Is there a gap in a qutrit chain with the move 02 ↔ 11?

Each site of an infinite chain has the states |0⟩, |1⟩, |2⟩, and H = Σhᵢ, where hᵢ acts on 2 consecutive sites as P₁ + P₂, with orthogonal projectors on
P₁: |02⟩ − 2|11⟩
P₂: the span of |01⟩, |12⟩
Bound Δ, the infimum of the positive spectrum over all finite defects and domain walls between zero-energy states.

All bounds are rounded outwards (lower ones down, upper ones up). The percentage width comes from the printed bounds.

The moves conserve the count N(1) + 2N(2). Up to period 3, the repeating patterns on which no term acts are 0 and 2.

Upper bounds. H maps a finite defect in such patterns only to other shapes and positions of it, and any positive level among these is at least Δ. A search of thousands of defects for low levels gave these examples:
- …000 222… and …000 11 222… form a closed class, which stays in place. On it 5H = [[1,−2], [−2,14]]. Here the lowest level is (15 − √185)/10 ≤ 0.1399.
- …000 2 000… and …000 11 000… form a closed class, which stays in place. On it 5H = [[1,−2], [−2,9]]. Here the lowest level is (5 − 2√5)/5 ≤ 0.1056.
- …222 0202021 000… belongs to a closed class of 21 shapes, which stays in place. Here there is 1 zero mode, and the next level is at most 0.09521.

On 3 sites, h₁+h₂ splits the strings on which it acts into connected classes:
001 (and 7 more with this spectrum): 1
002 011 (and 1 more with this spectrum): [[1,−2], [−2,9]]/5, characteristic polynomial 5x² − 10x + 1, eigenvalues (5 − 2√5)/5, (5 + 2√5)/5
012: 2
020 110 (and 1 more with this spectrum): [[1,−2], [−2,4]]/5, eigenvalues 0, 1
021 102 111: [[1,0,−2], [0,1,−2], [−2,−2,8]]/5, eigenvalues 0, 1/5, 9/5

Lower bounds. Let εₘ be the least nonzero level of m consecutive terms with open ends. Terms more than 1 apart commute, so their products are ≥ 0, and ‖h‖ ≤ 1. Squaring the block and adding its translates, as Knabe did, then gives Δ ≥ (mεₘ − 1)/(m − 1), which no length below makes positive. More flexibly, a semidefinite program makes Σᵢⱼhᵢhⱼ/(m − |i − j|) − γΣhᵢ/m + Y⊗1 − 1⊗Y ≥ 0 on the block, where Y acts on the excited states of m − 1 terms, within each class of strings that they connect. Over all translates Y cancels and only distant products are missing, so H² ≥ γH and Δ ≥ γ.
m | largest matrix | εₘ ≥ | in the class of | unknowns in Y | γ | seconds
2 | 3 | 0.1055 | 002 | 3 | fails (≈ −0.60) | 0.01
3 | 5 | 0.1055 | 0002 | 20 | fails (≈ −0.037) | 0.03
4 | 8 | 0.1055 | 00002 | 91 | 0.0596 | 0.4
5 | 13 | 0.1055 | 000002 | 361 | 0.0596 | 1
6 | 21 | 0.0952 | 0202021 | 1351 | 0.0596 | 4

What mattered at m = 6. Each version of that inequality is limited by a worst block state (uncertified), whose products at distance 0, 1, … add up to about the best γ, in units of its energy. With Y = 0 it has 11, 21, 18, 18, 21, 11% of its energy on successive terms (averaged over degenerate states), whereas Y forces equal shares.
version | % of its energy in the leading parts of h | products by distance | γ
Y = 0 | P₁: 50, P₂: 50 | 1.000, −1.073, ≈0, ≈0, ≈0, ≈0 | none
no products beyond distance 1 | P₁: 50, P₂: 50 | 1.000, −1.265 | none
full | P₁: 100 | 1.0000, −1.0651, 0.1248, ≈0, ≈0, ≈0 | 0.0596

So 0.0596 ≤ Δ ≤ 0.09521, a width of 37% of the upper bound.